Rydberg blockade on a 19-site patch of the square lattice, at detuning Δ = −1

19 atoms sit on a square grid of spacing 1 (dots are empty):
  1  2  3  4
  5  6  7  8
  .  9 10 11
 12 13 14 15
 16 17 18 19
A radius of 2.1 blockades 69 pairs. No such pair may be doubly excited. In units of half the Rabi frequency, H = −Σ σˣᵢ − Δk on the allowed configurations, where k counts excited atoms and Δ = −1. Bound the lowest energy E₀.

Bounds, including those on Hψ/ψ, ⟨k⟩ and the cliques' levels, are rounded outwards (lower ones down, upper ones up). Widths come from the printed bounds.

Keeping the blockade only inside the cliques {1,2,5,6}, {3,4,8}, {7,9,10,11,14}, {12,13,16,17}, {15,18,19} enlarges the space, which can only lower the energy. Each clique is then a superatom whose drive grows as √size, with lowest level −(−1 + √(1 + 4×5))/2 > −1.792, −(−1 + √(1 + 4×4))/2 > −1.562 and −(−1 + √(1 + 4×3))/2 > −1.303, so E₀ ≥ −1.792 − 2×1.562 − 2×1.303 = −7.522.

Off-diagonal elements are ≤ 0, so E₀ ≥ min Hψ/ψ for any ψ > 0 (Barta). The N(k) configurations with k excitations leave at most F(k) atoms free to be excited. Take ψ = 0.4ᵏ. Then Hψ/ψ (last column) is lowest for an excited set that leaves the most free:
k | N | such a set | its free atoms | F | −k/0.4 + k − 0.4F ≥
0 | 1 | {} | {1…19} | 19 | −7.6
1 | 19 | {1} | {4,7…19} | 14 | −7.1
2 | 102 | {1,4} | {9,10,12…19} | 10 | −7
3 | 175 | {1,4,16} | {9,10,14,15,19} | 5 | −6.5
4 | 81 | {1,4,9,16} | {15,19} | 2 | −6.8
5 | 6 | {1,4,9,15,16} | {} | 0 | −7.5
So this ψ gives E₀ ≥ −7.60. From above, ψ = 0.35ᵏ weights the rows by N×0.1225ᵏ ≈ 1, 2.33, 1.53, 0.322, 0.0182, 0.000166. The unrounded weights give ⟨k⟩ ≥ 1.236, so E₀ ≤ −(−1 + 2/0.35)⟨k⟩ ≤ −5.82.

Now let ψ be any function of k. Barta gives E₀ ≥ −7.02 if every ratio r(k) = ψ(k+1)/ψ(k) has F(k)r(k) ≤ 7.02 + k − k/r(k−1). Rounding each down:
  r(0) = 7.02/19 → 0.369
  r(1) = (7.02 + 1 − 1/0.369)/14 → 0.379
  r(2) = (7.02 + 2 − 2/0.379)/10 → 0.374
  r(3) = (7.02 + 3 − 3/0.374)/5 → 0.399
  r(4) = (7.02 + 4 − 4/0.399)/2 → 0.497
and finally 7.02 + 5 − 5/0.497 ≈ 2.0 ≥ 0. This is a tridiagonal eigenproblem with squared off-diagonals (k+1)F(k) = 19, 28, 30, 20, 10. Rayleigh's upper bound replaces F(k) by its mean (k+1)N(k+1)/N(k), giving 19, 2²×102/19 ≈ 21.5, 3²×175/102 ≈ 15.4, 4²×81/175 ≈ 7.41, 5²×6/81 ≈ 1.85.

Or each excited atom brings its own factor:
atoms | neighbours | factor | true occupation ≈
1, 16 | 1: {2,3,5,6} | 0.49 | 0.12
4, 19 | 4: {2,3,7,8,11} | 0.43 | 0.10
5, 12 | 5: {1,2,6,7,9,12} | 0.41 | 0.08
2, 17 | 2: {1,3…7,9} | 0.33 | 0.05
3, 18 | 3: {1,2,4,6,7,8,10} | 0.33 | 0.05
8, 15 | 8: {3,4,6,7,10,11,15} | 0.4 | 0.06
11 | 11: {4,7,8,9,10,14,15,19} | 0.42 | 0.05
6, 13 | 6: {1,2,3,5,7,8,9,10,13} | 0.32 | 0.04
7, 14 | 7: {2…6,8,9,10,11,14} | 0.29 | 0.03
9 | 9: {2,5,6,7,10…14,17} | 0.32 | 0.04
10 | 10: {3,6,7,8,9,11,13,14,15,18} | 0.35 | 0.04
Of the 384 configurations, none is worse than the first of these three:
  none excited, all free: −2×0.49 − 4×0.33 − 2×0.43 − 2×0.41 − 3×0.32 − 2×0.29 − 2×0.4 − 0.35 − 0.42 ≥ −7.090
  {1,4,9,15,16} excited, none free: 5 − 2/0.49 − 1/0.43 − 1/0.32 − 1/0.4 ≥ −7.033
  {2,8,14,16} excited, none free: 4 − 1/0.33 − 1/0.4 − 1/0.29 − 1/0.49 ≥ −7.020
So E₀ ≥ −7.090, against −7.60 with one factor.

Barta's and Rayleigh's bounds, each optimized separately, with parameters counted after symmetry and widths relative to the 5.9356 that driving provably gains:
  ψ(k), from the two tridiagonal eigenvalues (5 parameters): [−7.0109, −5.8555], 19%
  a factor per excited atom (11 parameters): [−7.0555, −5.9193], 19%
  × a function of k (15 parameters): [−6.3165, −5.9263], 6.6%
  × a factor per free atom (26 parameters, 0.1 s): [−5.9842, −5.9353], 0.82%
  × pair factors at distance 2 in the blockade graph (62 parameters, 0.1 s): [−5.9573, −5.9354], 0.37%
  eigenvector (all 384 configurations): [−5.9357, −5.9356]

Elsewhere ψ(k) gives [−3.83, −3.49] at Δ = −4, [−8.90, −7.20] at Δ = 0, [−14.48, −11.75] at Δ = 2 and [−100.50, −100.09] at Δ = 20. For large Δ the ends approach −5Δ − 10/Δ and −5Δ − 1.85/Δ.